Bottom of the lowest band, from local energies, in a centred rectangular lattice with plane group cm

A particle in the infinite continuum has H = −∇² + V, where

V = 6 C₁ + 4 C₂
C₁ = cos x cos y
C₂ = cos 2x sin 2y

The coordinates are the phases bᵢ·r of the conventional cell's reciprocal basis, so ∇² = ∂x² + 1.5∂y², with energies in units of ħ²b₁²/2m. Reciprocal vectors G = (h, j) have integer entries with h + j even, and |G|² = h² + 1.5j². Bound the least energy E₀, which is measured from V's mean.

Bounds are rounded outwards (lower ones down, upper ones up). Percentages come from the printed numbers.

Term by term V ≥ −(6×1 + 4×1) = −10, and subdividing the cell proves V ≥ v = −8.69. To improve on E₀ ≥ −8.69, write H = (∇ + ∇S)†·(∇ + ∇S) + ε, with S real and periodic. Here ε = V + ∇²S − |∇S|² is the local energy of exp(−S). The first term is nonnegative and annihilates exp(−S), so min ε ≤ E₀ ≤ max ε (Barta).

Build S from C₁ and C₂. Each symmetrized wave C below has −∇²C = tC, so its coefficient in ∇Cᵢ·∇Cⱼ is that in CᵢCⱼ times (tᵢ + tⱼ − t)/2.

wave | t | size at most
C₁ | 2.5 | 1
C₂ | 10 | 1
C₃ = cos x sin y | 2.5 | 1
C₄ = cos 2x | 4 | 1
C₅ = cos 2y | 6 | 1
C₆ = cos 2x cos 2y | 10 | 1
C₇ = cos 3x sin y | 10.5 | 1
C₈ = cos x sin 3y | 14.5 | 1
C₉ = cos 4x | 16 | 1
C₁₀ = cos 3x sin 3y | 22.5 | 1
C₁₁ = cos 4y | 24 | 1
C₁₂ = cos 4x cos 4y | 40 | 1

C₁² = 1/4 + (1/4) C₄ + (1/4) C₅ + (1/4) C₆, so |∇C₁|² = 5/8 + (1/8) C₄ − (1/8) C₅ − (5/8) C₆
C₁C₂ = (1/4) C₃ + (1/4) C₇ + (1/4) C₈ + (1/4) C₁₀, so ∇C₁·∇C₂ = (5/4) C₃ + (1/4) C₇ − (1/4) C₈ − (5/4) C₁₀
C₂² = 1/4 + (1/4) C₉ − (1/4) C₁₁ − (1/4) C₁₂, so |∇C₂|² = 5/2 + (1/2) C₉ + (1/2) C₁₁ + (5/2) C₁₂

For S = s₁C₁ + s₂C₂, ε has mean −0.625 s₁² − 2.5 s₂², and its terms include C₁ times 6 − 2.5 s₁ and C₂ times 4 − 10 s₂.

The coefficients 2.4 and 0.4 would make ∇²S cancel V. Tuned for a term-by-term estimate, S = 0.033 C₁ + 0.4 C₂ gives
ε = −0.400680625 + 5.9175 C₁ − 0.033 C₃ − 0.000136125 C₄ + 0.000136125 C₅ + 0.000680625 C₆ − 0.0066 C₇ + 0.0066 C₈ − 0.08 C₉ + 0.033 C₁₀ − 0.08 C₁₁ − 0.4 C₁₂.
The waves add up to at most 6.558 in size, so E₀ ≥ −6.96.

Tuned for the true minimum, S = 0.87 C₁ + 0.31 C₂ gives
ε = −0.7133125 + 3.825 C₁ + 0.9 C₂ − 0.67425 C₃ − 0.0946125 C₄ + 0.0946125 C₅ + 0.4730625 C₆ − 0.13485 C₇ + 0.13485 C₈ − 0.04805 C₉ + 0.67425 C₁₀ − 0.04805 C₁₁ − 0.24025 C₁₂.
At (0, π), ε ≈ −4.40, and subdivision proves −4.42 ≤ ε ≤ 4.2 everywhere.

Since min ε is concave in S, it can be maximized numerically, and then proved by subdivision. The listed waves join S in order of their terms' sizes in the last ε above. The shortfall is measured from the upper end of −3.0755 ≤ E₀ ≤ −3.0754, which Ritz's method and a Schur complement give in 439 fully symmetric functions (the ground state is positive, so it has that symmetry).

waves in S | rounded coefficients of C₁, C₂ | E₀ ≥ | relative shortfall | time
C₁ and C₂ | 0.87, 0.31 | −4.42 | 44% | 29 ms
+ C₃, C₁₀ | 1.4, 0.20 | −3.60 | 17% | 36 ms
+ C₆, C₇, C₁₂ | 1.6, 0.20 | −3.47 | 13% | 45 ms
+ C₄, C₅, C₈, C₉, C₁₁ | 1.5, 0.23 | −3.27 | 6.3% | 92 ms
+ 12 more from the previous row's ε | 1.6, 0.23 | −3.167 | 3.0% | 0.2 s
+ 24 more from the previous row's ε | 1.7, 0.23 | −3.122 | 1.5% | 1.4 s

Add one wave to C₁ and C₂ and optimize again, for six of the ten others. C₃ with a rounded coefficient of −0.66 gives E₀ ≥ −3.74 (removing 51% of the shortfall), C₆ with 0.086 gives −4.35 (5.2%), C₇ with −0.047 gives −4.19 (17%), C₈ with 0.025 gives −4.20 (16%), C₁₀ with 0.041 gives −4.15 (20%) and C₁₂ with −0.0077 gives −4.31 (8.2%).

Second-order perturbation theory gives −6²×(1/4)/2.5 − 4²×(1/4)/10 ≈ −4.000, which is provably too low, by about 30% of |E₀|.